Two electrons in a tilted box with a barrier, in one dimension

Two electrons (ħ = m = 1) move in the continuum between hard walls at x = ±8, in the potential v(x) = 0.05x + 4χ[−0.5, 0.5], where χ is 1 on its interval and 0 elsewhere. They have the softened Coulomb repulsion w(r) = 1/√(r² + 0.0625). E is the lowest singlet, and E′ the lowest triplet.

Bounds, including those on w, one-electron levels and Onsager's cost, are rounded outwards (lower ones down, upper ones up). Gaps come from the printed numbers.

The lowest one-electron levels are:
orbital | free wavenumber | energy to first order in v | certified at least
1 | (1/16)π | 0.019 + 0.498 | −0.144
2 | (1/8)π | 0.077 + 0.006 | 0.121
3 | (3/16)π | 0.173 + 0.486 | 0.263
4 | (1/4)π | 0.308 + 0.025 | 0.515
5 | (5/16)π | 0.482 + 0.462 | 0.530
Dropping w gives E ≥ −2 × 0.144 = −0.288, and w ≥ w(16) ≥ 0.062 raises that to −0.226.

Onsager: w is positive definite, so the two electrons with countercharges 0.3 and 0.1 at −5.25 and 3.5 have energy ≥ 0, self-terms included. In place of their repulsion, v gains 0.3w(|x + 5.25|) + 0.1w(|x − 3.5|), at a cost of ½(2 + 0.3² + 0.1²)w(0) + 0.03w(8.75) ≤ 4.204. The new levels give E ≥ 2 × 0.173 − 4.204 = −3.858, worse than dropping w.

A preliminary trial state gives E ≤ 0.25. Bazley's inequality w ≥ P[P(w + c)⁻¹P]⁻¹P − c holds for any projection P and shift c > 0. If P keeps the orbital products with energy under the cutoff 0.25 + c, all others stay at or above 0.25, and a finite matrix gives the bound. For the orbitals (1,1) alone, ⟨w⟩ ≈ 1.174 would become 1/0.9543 − 0.3 ≈ 0.748 at c = 0.3. The cutoff 0.55 keeps eight singlets and gives 0.246. The final trial state's main configurations in the first eight orbitals have these uncertified weights.
orbitals | energy | in that matrix's lowest state | in the final trial state
(1,3) | −0.144 + 0.263 = 0.119 | 0.9852 | 0.9850
(2,3) | 0.121 + 0.263 = 0.384 | 0.0070 | 0.0071
(1,5) | −0.144 + 0.530 = 0.386 | 0.0048 | 0.0048
(1,4) | −0.144 + 0.515 = 0.371 | 0.0012 | 0.0012
(1,2) | −0.144 + 0.121 = −0.023 | 0.0009 | 0.0009
(1,1) | −2 × 0.144 = −0.288 | 0.0006 | 0.0005
(2,2) | 2 × 0.121 = 0.242 | 0.0003 | 0.0003
all others | – | under 0.0005 | 0.0002

Rayleigh–Ritz gives upper bounds, and gaps are relative to w's effect, 0.534.
c | cutoff | states | lower | upper | gap | time
0.3 | 0.55 | 8 | 0.24620 | 0.24638 | 0.034% | 70 ms
1 | 1.25 | 20 | 0.246257 | 0.246294 | 0.0069% | 70 ms
3 | 3.25 | 56 | 0.246262 | 0.246279 | 0.0032% | 90 ms
So 0.246262 ≤ E ≤ 0.246279. The trial state has ⟨w⟩ ≈ 0.123 and largest natural occupations 1.0276, 0.9716, 0.0007, 0.0001.

The same method encloses the other state.
state | bound without w | main orbitals and weight | lower | upper | minus E
lowest triplet | −0.023 | (1,3), 98% | 0.246273 | 0.246290 | [−0.000006, 0.000028]

Other repulsions give:
w | E | E′ − E (≥ 0 by Lieb–Mattis)
0.1/√(r² + 0.0625) | [−0.17857, −0.17854] | [0.19703, 0.19709]
0.25/√(r² + 0.0625) | [−0.04654, −0.04649] | [0.12391, 0.12400]
0.5/√(r² + 0.0625) | [0.11219, 0.11225] | [0.05825, 0.05835]
1.5/√(r² + 0.0625) | [0.30708, 0.30710] | [0, 0.00002]